A ladder of bounds on the lowest ¹A₁, ³T₂ and ¹T₂ levels of two electrons on charges 1/2, 1, 1, 1 and 1 (centred tetrahedron, R = 2 bohr)

Two electrons move in the continuum around fixed point charges: X(2), X(3), X(4) and X(5) form a regular tetrahedron, at a distance R from X(1) at its centre, where R = 2. In atomic units Ĥ = h₁ + h₂ + 1/r₁₂, with h = −∇²/2 − (1/2)/r_X(1) − 1/r_X(2) − 1/r_X(3) − 1/r_X(4) − 1/r_X(5). Energies omit the Coulomb energy among the centres, 4·(1/2)/2 + 6·1/3.266 ≈ 2.837. The point group is Td, with X(1) at (0, 0, 0) and X(2) at (1.15, 1.15, 1.15) and the others placed by symmetry. In each of the sectors ¹A₁ (totally symmetric), ³T₂ (transforming like z) and ¹T₂, the levels are E₀ ≤ E₁ ≤ …, with each multiplet counted once. Enclose E₀.

Bounds are rounded outwards (lower ones and ρ down, upper ones up). Percentage gaps come from the printed numbers.

The simplest bound unites the centres. With the hydrogen-like g_A = −∇²/2 − 4.5/r_A, h = (1/9)g_X(1) + (2/9)g_X(2) + (2/9)g_X(3) + (2/9)g_X(4) + (2/9)g_X(5), so dropping the repulsion and filling each g's shells gives at least −20.25 for singlets (1s²) and −12.65625 for triplets (1s 2s). The states of h below −0.52 are counted by the eigenvalues above 1 of its Birman–Schwinger kernel. Expanding that in 1425 Sturmians, with a bound on the rest, shows that eigenvalue number 27 is at most 0.949, so there are only 26: 4×a₁ + 5×t₂ + 2×e + t₁. Gaussian orbitals |i⟩ approximate those, and a₁ + t₂ + e more allow for correlation. Bounds on their residuals prove h ≥ Σ eᵢ|i⟩⟨i| − 0.52(1 − P), where P projects on all 32. These are the main ones used below, with their radius about the centre of charge, their mean inverse distance from each kind of centre (which shows where they sit) and their e:

orbital | √⟨r²⟩ | ⟨1/r_X(1)⟩ | ⟨1/r_X(2)⟩ | e
1a₁ | 1.74 | 0.82 | 0.51 | −2.0014
1t₂ | 2.30 | 0.51 | 0.53 | −1.5613
2a₁ | 2.96 | 0.66 | 0.40 | −1.1018
2t₂ | 2.96 | 0.40 | 0.38 | −1.0116
3t₂ | 4.4 | 0.30 | 0.27 | −0.7697
3a₁ | 4.1 | 0.33 | 0.34 | −0.7401

¹A₁ has 5·6/2 (a₁⊗a₁) + 6·7/2 (t₂⊗t₂) + 3·4/2 (e⊗e) + 1·2/2 (t₁⊗t₁) = 43 configurations. ³T₂ has 5·6 (a₁⊗t₂) + 6·5/2 (t₂⊗t₂) + 6·3 (t₂⊗e) + 6·1 (t₂⊗t₁) + 3·1 (e⊗t₁) = 72 configurations. ¹T₂ has 5·6 (a₁⊗t₂) + 6·7/2 (t₂⊗t₂) + 6·3 (t₂⊗e) + 6·1 (t₂⊗t₁) + 3·1 (e⊗t₁) + 1·2/2 (t₁⊗t₁) = 79 configurations. Without repulsion a configuration has its bare energy, the sum of its e. A state with an electron outside P is only known to lie above −2.0014 − 0.52 = −2.5214, a ceiling on every bound from these orbitals. Bazley's projection restores part of the repulsion: by Cauchy–Schwarz, 1/r₁₂ is at least the operator that is (Q r₁₂ Q)⁻¹ on a set Q of configurations and 0 elsewhere, so that replacement lowers every level.

Alone in Q, a configuration is lifted by 1/⟨r₁₂⟩, which is less than its true ⟨1/r₁₂⟩, while the others stay at their bare energies. The lowest few are:

sector | configuration | bare | ⟨r₁₂⟩ | bare + 1/⟨r₁₂⟩ | ⟨1/r₁₂⟩
¹A₁ | (1a₁)² | −2.0014 − 2.0014 = −4.0028 | 2.261 | −3.56 | 0.568
¹A₁ | (1t₂)² | −1.5613 − 1.5613 = −3.1226 | 2.465 | −2.72 | 0.621
¹A₁ | 1a₁ 2a₁ | −2.0014 − 1.1018 = −3.1032 | 3.040 | −2.77 | 0.501
¹A₁ | 1a₁ 3a₁ | −2.0014 − 0.7401 = −2.7415 | 4.088 | −2.50 | 0.321
³T₂ | 1a₁ 1t₂ | −2.0014 − 1.5613 = −3.5627 | 3.039 | −3.23 | 0.371
³T₂ | 1a₁ 2t₂ | −2.0014 − 1.0116 = −3.0130 | 3.255 | −2.71 | 0.355
³T₂ | 1a₁ 3t₂ | −2.0014 − 0.7697 = −2.7711 | 4.492 | −2.55 | 0.264
³T₂ | 1t₂ 2a₁ | −1.5613 − 1.1018 = −2.6631 | 3.642 | −2.39 | 0.339
¹T₂ | 1a₁ 1t₂ | −2.0014 − 1.5613 = −3.5627 | 2.323 | −3.13 | 0.563
¹T₂ | (1t₂)² | −1.5613 − 1.5613 = −3.1226 | 2.755 | −2.76 | 0.516
¹T₂ | 1a₁ 2t₂ | −2.0014 − 1.0116 = −3.0130 | 3.155 | −2.70 | 0.407
¹T₂ | 1a₁ 3t₂ | −2.0014 − 0.7697 = −2.7711 | 4.460 | −2.55 | 0.295

With Q made of all configurations of the lowest orbitals (41 s in all), each sector's first two levels are bounded as follows:

orbitals | size of Q in ¹A₁ | E₀ ≥ | E₁ ≥ | size of Q in ³T₂ | E₀ ≥ | E₁ ≥ | size of Q in ¹T₂ | E₀ ≥ | E₁ ≥
1 | 1 | −3.5606 | −3.1226 | 0 | −3.5627 | −3.0130 | 0 | −3.5627 | −3.1226
4 | 2 | −3.5445 | −3.1032 | 1 | −3.2337 | −3.0130 | 2 | −3.1317 | −3.0130
5 | 4 | −3.5296 | −2.7524 | 2 | −3.2259 | −3.0130 | 3 | −3.1312 | −3.0130
8 | 6 | −3.5282 | −2.7511 | 5 | −3.2229 | −2.7711 | 7 | −3.1268 | −2.7711
13 | 10 | −3.5255 | −2.7415 | 12 | −3.2179 | −2.7023 | 15 | −3.1169 | −2.7424
20 | 18 | −3.5248 | −2.7398 | 27 | −3.2170 | −2.6978 | 32 | −3.1159 | −2.7402
26 | 29 | −3.5230 | −2.7341 | 47 | −3.2161 | −2.6945 | 53 | −3.1144 | −2.7384
27 | 34 | −3.5220 | −2.7299 | 52 | −3.2158 | −2.6944 | 58 | −3.1142 | −2.7378
32 | 43 | −3.5193 | −2.7262 | 72 | −3.2143 | −2.6916 | 79 | −3.1110 | −2.7353

For a normalized ψ of K symmetrized correlated Gaussians, λ = ⟨Ĥ⟩ is an upper bound and r = (Ĥ − λ)ψ is the residual. If λ < ρ ≤ E₁, then (Ĥ − E₀)(Ĥ − ρ) ≥ 0, which gives Temple's E₀ ≥ λ − ‖r‖²/(ρ − λ). Even with half its kinetic energy, h is certified to stay above −2.5. So with T the electrons' kinetic energy and any s > 0, Ĥ + c ≥ (T + s)/2 for c = 5 + s/2. Dividing the product by Ĥ + c discounts the residual's short wavelengths, and gives the weighted bound E₀ ≥ λ − μ(ρ + c)/(ρ − λ) for a certified μ ≥ 2⟨r|(T + s)⁻¹|r⟩. Both norms are rounded up far enough to cover the rounding of λ.

¹A₁ has ρ = −2.727, s = 1 and c = 5.5:

K | λ | ‖r‖² | μ | Temple's bound | weighted bound | seconds
1 | −3.434 | 0.585 | 0.131 | −4.262 | −3.948 | 0.3
2 | −3.479 | 0.498 | 0.0567 | −4.142 | −3.689 | 0.5
4 | −3.4973 | 0.324 | 0.0193 | −3.918 | −3.5668 | 1.0
8 | −3.5036 | 0.189 | 0.00488 | −3.747 | −3.5211 | 2.5
16 | −3.50542 | 0.0875 | 0.000836 | −3.618 | −3.50840 | 7.8
32 | −3.505718 | 0.0398 | 0.000110 | −3.5569 | −3.506110 | 23
64 | −3.5057573 | 0.0172 | 9.27×10⁻⁶ | −3.5279 | −3.5057904 | 86

In the last row ρ − λ = 0.7787573, so the weighted bound subtracts 9.27×10⁻⁶·2.773/0.7787573 ≤ 0.0000331.

³T₂ has ρ = −2.692, s = 1 and c = 5.5:

K | λ | ‖r‖² | μ | Temple's bound | weighted bound | seconds
2 | −3.180 | 0.570 | 0.0520 | −4.35 | −3.480 | 0.2
4 | −3.1984 | 0.373 | 0.0175 | −3.935 | −3.2955 | 0.4
8 | −3.2037 | 0.265 | 0.00736 | −3.722 | −3.2441 | 1.0
16 | −3.20656 | 0.111 | 0.00157 | −3.423 | −3.21513 | 2.6
32 | −3.20713 | 0.0572 | 0.000232 | −3.319 | −3.20840 | 8.9
64 | −3.207216 | 0.0318 | 3.45×10⁻⁵ | −3.2690 | −3.207405 | 31
128 | −3.2072275 | 0.0103 | 5.03×10⁻⁶ | −3.2273 | −3.2072550 | 110

In the last row ρ − λ = 0.5152275, so the weighted bound subtracts 5.03×10⁻⁶·2.808/0.5152275 ≤ 0.0000275.

¹T₂ has ρ = −2.736, s = 1 and c = 5.5:

K | λ | ‖r‖² | μ | Temple's bound | weighted bound | seconds
2 | −3.050 | 0.648 | 0.0780 | −5.12 | −3.737 | 0.2
4 | −3.073 | 0.452 | 0.0376 | −4.42 | −3.382 | 0.5
8 | −3.085 | 0.327 | 0.0153 | −4.022 | −3.207 | 1.3
16 | −3.0921 | 0.188 | 0.00324 | −3.621 | −3.1173 | 3.2
32 | −3.09326 | 0.0835 | 0.000571 | −3.327 | −3.09768 | 9.7
64 | −3.093470 | 0.0383 | 7.47×10⁻⁵ | −3.201 | −3.094048 | 33
128 | −3.093495 | 0.0161 | 1.32×10⁻⁵ | −3.1386 | −3.093598 | 110

In the last row ρ − λ = 0.357495, so the weighted bound subtracts 1.32×10⁻⁵·2.764/0.357495 ≤ 0.000103.

Here are the lower bounds together. In brackets is each one's gap to the best upper bound, relative to the ionization energy (the ion's ground energy, from a separate trial function, less this level's upper bound: −2.001 + 3.505 = 1.504 for ¹A₁, −2.001 + 3.207 = 1.206 for ³T₂, −2.001 + 3.093 = 1.092 for ¹T₂).

method | ¹A₁ | ³T₂ | ¹T₂
united centres | −20.25 (1113%) | −12.657 (784%) | −20.25 (1571%)
bare | −4.0028 (33%) | −3.5627 (29%) | −3.5627 (43%)
Bazley, one configuration | −3.5606 (3.6%) | −3.2337 (2.2%) | −3.1323 (3.6%)
Bazley, 32 orbitals | −3.5193 (0.90%) | −3.2143 (0.59%) | −3.1110 (1.6%)
Temple | −3.5279 (1.5%) | −3.2273 (1.7%) | −3.1386 (4.1%)
weighted | −3.5057904 (0.0022%) | −3.2072550 (0.0023%) | −3.093598 (0.0094%)
E₀ ∈ | [−3.5057904, −3.5057573] | [−3.2072550, −3.2072275] | [−3.093598, −3.093495]

³T₂ − ¹A₁ is in [0.2985023, 0.2985629], and the first row whose bound on ³T₂ proves that order is "Bazley, one configuration". ¹T₂ − ¹A₁ is in [0.4121593, 0.4122954], and the first row whose bound on ¹T₂ proves that order is "Bazley, one configuration". Adding at least 2.837 for the centres puts ¹A₁ above −0.669, at least 0.331 above separated centres with one 1s electron on a charge 1 and one 1s electron on another charge 1 (−1/2 − 1/2 = −1). Adding at least 2.837 for the centres puts ³T₂ above −0.371, at least 0.629 above separated centres with one 1s electron on a charge 1 and one 1s electron on another charge 1. The lowest triplet is ³T₂, as the same methods give ³T₁ ≥ −2.8043, ³A₁ ≥ −2.7795, ³E ≥ −2.6200 and at least −2.5214 in every other sector. The last trial functions have these means, which are not bounds (Σ runs over the electrons, and equivalent centres are averaged):

state | kinetic energy | r₁₂ | 1/r₁₂ | Σ1/r_X(1) | Σ1/r_X(2)
¹A₁ | 0.865 | 2.74 | 0.439 | 1.459 | 1.020
³T₂ | 1.188 | 3.28 | 0.340 | 1.251 | 1.027
¹T₂ | 1.220 | 3.00 | 0.398 | 1.243 | 1.023